Closed walks for free fermions on a hexagonal prism

Each site has one fermion mode, and the number of particles is free. Enclose the lowest eigenvalue E₀ of
  (a) H = (c₁†c₂ + c₁†c₆ − c₁†c₇ + c₂†c₃ − c₂†c₈ + c₃†c₄ − c₃†c₉ + c₄†c₅ − c₄†c₁₀ + c₅†c₆ − c₅†c₁₁ − c₆†c₁₂ + c₇†c₈ + c₇†c₁₂ + c₈†c₉ + c₉†c₁₀ + c₁₀†c₁₁ + c₁₁†c₁₂ + h.c.) + c₁†c₁ + c₂†c₂ + c₃†c₃ + c₄†c₄ + c₅†c₅ + c₆†c₆ + c₇†c₇ + c₈†c₈ + c₉†c₉ + c₁₀†c₁₀ + c₁₁†c₁₁ + c₁₂†c₁₂
  (b) H = (−c₁†c₂ − c₁†c₆ + c₁†c₇ − c₂†c₃ + c₂†c₈ − c₃†c₄ + c₃†c₉ − c₄†c₅ + c₄†c₁₀ − c₅†c₆ + c₅†c₁₁ + c₆†c₁₂ − c₇†c₈ − c₇†c₁₂ − c₈†c₉ − c₉†c₁₀ − c₁₀†c₁₁ − c₁₁†c₁₂ + h.c.) + 2c₁†c₁ + 2c₂†c₂ + 2c₃†c₃ + 2c₄†c₄ + 2c₅†c₅ + 2c₆†c₆ + 2c₇†c₇ + 2c₈†c₈ + 2c₉†c₉ + 2c₁₀†c₁₀ + 2c₁₁†c₁₁ + 2c₁₂†c₁₂

Bounds, including intermediate ones, are rounded outwards (lower ones down, upper ones up). Percentages come from the rounded numbers as printed.

(a) Let T be the one-particle matrix. Filling its negative levels gives E₀ = (tr T − S)/2, with S = tr |T|. S is bounded through the traces of powers of T, which are sums over closed walks. Here tr T = 12. Applied to each site's unit vector, T, T² and T³ give
  site 1 (and 2, 3, 4, 5, 6, 7, 8, 9, 10, 11, 12, in another order): (1, 1, 0, 0, 0, 1, −1, 0, 0, 0, 0, 0), (4, 2, 1, 0, 1, 2, −2, −2, 0, 0, 0, −2), (10, 9, 3, 2, 3, 9, −10, −6, −3, 0, −3, −6)
Their squared norms add up to tr T² = 12·4 = 48, tr T⁴ = 12·38 = 456 and tr T⁶ = 12·474 = 5688. By Hölder's inequality, √((tr T²)³/tr T⁴) ≤ S ≤ √(n tr T²) for n sites. That is √(48³/456) ≤ S ≤ √(12·48), or 15.5732 ≤ S ≤ 24.

By the rows' sums of absolute values, every level has a size x between 0 and 4. Sum over the levels a polynomial that is nonnegative there, and whose only odd power is x:
  (2x − 3)²(4 − x)(x + 7) = −4x⁴ + 139x² − 363x + 252, so S ≤ (−4·456 + 139·48 + 252·12)/363 = 2624/121 ≤ 21.6860
  (x² − 5x + 5)²(x² + 10x + 30) = x⁶ − 35x⁴ + 575x² − 1250x + 750, so S ≤ (5688 − 35·456 + 575·48 + 750·12)/1250 = 21.0624
  x(2x − 5)²(4 − x)(36x² + 324x + 845) = −144x⁶ + 4504x⁴ − 56325x² + 84500x, so S ≥ (144·5688 − 4504·456 + 56325·48)/84500 ≥ 17.3828
Finally, E₀ = (12 − S)/2.

Hence −4.5312 ≤ E₀ ≤ −2.6914, a gap of 21% of the upper bound's depth below the spectrum's mean (at 6). Numerically (uncertified) E₀ ≈ −4.0000, so the upper bound has 71% of the slack.

(b) Here tr T = 24. Applied to each site's unit vector, T, T² and T³ give
  site 1 (and 2, 3, 4, 5, 6, 7, 8, 9, 10, 11, 12): (2, −1, 0, 0, 0, −1, 1, 0, 0, 0, 0, 0), (7, −4, 1, 0, 1, −4, 4, −2, 0, 0, 0, −2), (26, −18, 6, −2, 6, −18, 19, −12, 3, 0, 3, −12)
So tr T² = 12·7 = 84, tr T⁴ = 12·107 = 1284 and tr T⁶ = 12·2067 = 24804. By Hölder's inequality, √(84³/1284) ≤ S ≤ √(12·84), or 21.4850 ≤ S ≤ 31.7491.

Now x ≤ 5:
  (x − 2)²(5 − x)(x + 9) = −x⁴ + 57x² − 196x + 180, so S ≤ (−1284 + 57·84 + 180·12)/196 = 1416/49 ≤ 28.8980
  (x² − 6x + 7)²(x² + 12x + 43) = x⁶ − 51x⁴ + 1191x² − 3024x + 2107, so S ≤ (24804 − 51·1284 + 1191·84 + 2107·12)/3024 = 3527/126 ≤ 27.9921
  x(x − 3)²(5 − x)(11x² + 121x + 384) = −11x⁶ + 518x⁴ − 9531x² + 17280x, so S ≥ (11·24804 − 518·1284 + 9531·84)/17280 = 8507/360 ≥ 23.6305
Finally, E₀ = (24 − S)/2.

Hence −1.9961 ≤ E₀ ≤ 0.1848, a gap of 18% of the upper bound's depth below the spectrum's mean (at 12). Numerically E₀ ≈ −1.0000, so the upper bound has 54% of the slack.